Lower bounds from spin-reflection positivity for a C₁₂H₁₀ non-Kekulé diradical with one square and one hexagon in the Pariser–Parr–Pople model

The molecule is C₁₂H₁₀, with the SMILES [CH2]C(=C)c1cccc2c1C=C2[CH2]. Its 12 carbons, numbered in that order, have one π orbital each, and the 13 bonds are 1–2–3, 4–5–…–12, 2–4, 4–9 and 8–11. The Hamiltonian is H = −t Σ hᵢⱼ + U Σ nᵢ↑nᵢ↓ + Σ Vᵢⱼ(nᵢ − 1)(nⱼ − 1), where hᵢⱼ = Σσ (c†ᵢσ cⱼσ + h.c.) hops along a bond. Here t = 2.4 eV and U = 8 eV. The geometry is idealized as flat, with bonds of 1.4 Å, regular rings, radial bonds from the rings and 120° angles in the chains; 1–2–4–5 is trans. The last sum has each pair of atoms once. At r Å apart, Vᵢⱼ is the screened form U/(2√(1 + 0.6117r²)) rounded to 0.01 eV, which at the shortest distances gives 2.70 eV at 1.40 Å, 2.17 eV at 1.98 Å and 1.87 eV at 2.42 Å.

E(M) is the lowest energy of this finite lattice model with 12 π electrons and Sᶻ = M, that is, with total spin at least M. We certify these energies and the spin gap.

Bounds are rounded outwards (lower ones down, upper ones up), unless marked ≈. Differences and percentages come from the printed numbers, and errors marked < are rounded up.

Atoms 1, 3, 4, 6, 8, 10 and 12 form one sublattice, against five in the other, and we start from half the difference, M = 1. Exchange particles and holes for the down spins, with a sign on one sublattice. A state becomes a 792×792 matrix W, indexed by the occupations a of seven up electrons and b of seven down holes. H acts as L(W) = TW + WT + D∘W, where T is the spinless hopping, ∘ multiplies entries, and D(a, b) = ½Σᵢⱼ Vᵢⱼ(aᵢ − bᵢ)(aⱼ − bⱼ) with Vᵢᵢ = 8 eV. Moving one electron from atom 1 to 2 costs D = 8 − 2.7 = 5.3 eV. The matrix V has no eigenvalue below 4.55 eV, so the cross term −a·Vb is minus a Gram matrix.

Replacing a Hermitian W by |W| can't raise that term and changes no other, so some lowest state has W₀ ⪰ 0 (Lieb). If W ≻ 0 and L(W) ⪰ eW, then E(1) tr(W₀W) = tr(W₀L(W)) ≥ e tr(W₀W). This matrix form of Barta's bound needs only 792×792 factorizations for 627,264 amplitudes. The Hückel levels are ±5.9491, ±4.4584, ±3.4733, ±2.2394, ±1.5914 and 0 (twice) eV. W = 1 has L(W) = 2T, so the lowest seven give e ≈ 2×(−17.7116) = −35.4232 eV. The best determinant found gives −21.01221 eV and a converged Lanczos vector −22.81448 eV. Errors below are measured from the latter, as shares of the correlation energy between the two, 1.80227 eV.

The matrix exp(−βT) is a projected spin-density-wave state, and multiplying its entries by exp(−gD), a Jastrow factor, keeps it positive (β and g are in 1/eV). With tr W² = 1 and δ = 10⁻⁷ added to the diagonal, the largest e and the Rayleigh quotient bracket E(1) (a dash is below −100):

β | g = 0 | g = 0.02 | g = 0.05 | g = 0.07 | g = 0.1
0.2 | [−25.5, −18.6] | [−25.9, −17.9] | [−26.7, −16.7] | [−27.2, −15.7] | [−28.0, −14.2]
0.4 | [–, −20.9] | [−62, −21.2] | [−24.3, −21.1] | [−24.4, −20.8] | [−25.2, −19.8]
0.5 | [–, −20.9] | [−91, −21.4] | [−27.9, −21.7] | [−24.0, −21.6] | [−24.6, −20.9]
1 | [–, −20.3] | [–, −21.2] | [−54, −22.19] | [−42, −22.44] | [−36, −22.31]
2 | [–, −20.0] | [–, −21.0] | [−97, −22.04] | [−75, −22.37] | [−63, −22.37]
5 | [–, −19.9] | [–, −20.9] | [–, −21.99] | [–, −22.33] | [–, −22.34]

The best lower bound here, at β = 0.5 and g = 0.07, errs by 66%, and the best upper bound, at β = 1 and g = 0.07, by 21%. The latter state's own lower bound is worse than that of W = 1. Lanczos vectors grown from W = 1 needn't be positive, so δ is tuned for their lower bounds.

steps | least eigenvalue of W | δ | E(1) ≥ | error | E(1) ≤ | error
4 | −0.03 | 0.1 | −28.63 | 323% | −18.310 | 250%
8 | −0.01 | 0.1 | −25.14 | 129% | −21.927 | 49%
12 | −0.01 | 0.1 | −29.43 | 367% | −22.688 | 7.0%
16 | −0.004 | 0.1 | −29.84 | 390% | −22.8064 | 0.45%
24 | −7×10⁻⁵ | 3×10⁻⁴ | −24.18 | 76% | −22.81443 | 0.0028%
32 | −7×10⁻⁶ | 3×10⁻⁵ | −23.05 | 13% | −22.81448 | <0.0006%

After 97 Lanczos steps, W's eigenvalues begin 0.885, 0.225, 0.180, 0.166 and 0.135, and four of the 792 are below 10⁻⁷. With δ = 10⁻⁹ it proves −22.81449 ≤ E(1) ≤ −22.81448 eV, in 5.5 s. Other sectors go the same way.

M | size of W | free electrons | E(M) ≥ | E(M) ≤ | E(M) − E(M − 1)
0 | 924 | −35.4232 | −22.8145 | −22.8144 | –
1 | 792 | −35.4232 | −22.8145 | −22.8144 | [−0.0001, 0.0001]
2 | 495 | −32.2404 | −20.6704 | −20.6703 | [2.1440, 2.1442]
3 | 220 | −27.7616 | −17.7699 | −17.7698 | [2.9004, 2.9006]
4 | 66 | −20.8150 | −13.4041 | −13.4039 | [4.3657, 4.3660]
5 | 12 | −11.8982 | −7.5812 | −7.5811 | [5.8227, 5.8230]
6 | 1 | 0.0000 | 0.0000 | 0.0000 | [7.5811, 7.5812]

So E(1) belongs to a triplet, no state lies more than 0.0001 eV below it, and the lowest state of higher spin is 2.1440 to 2.1442 eV above it, against 3.1828 eV for free electrons.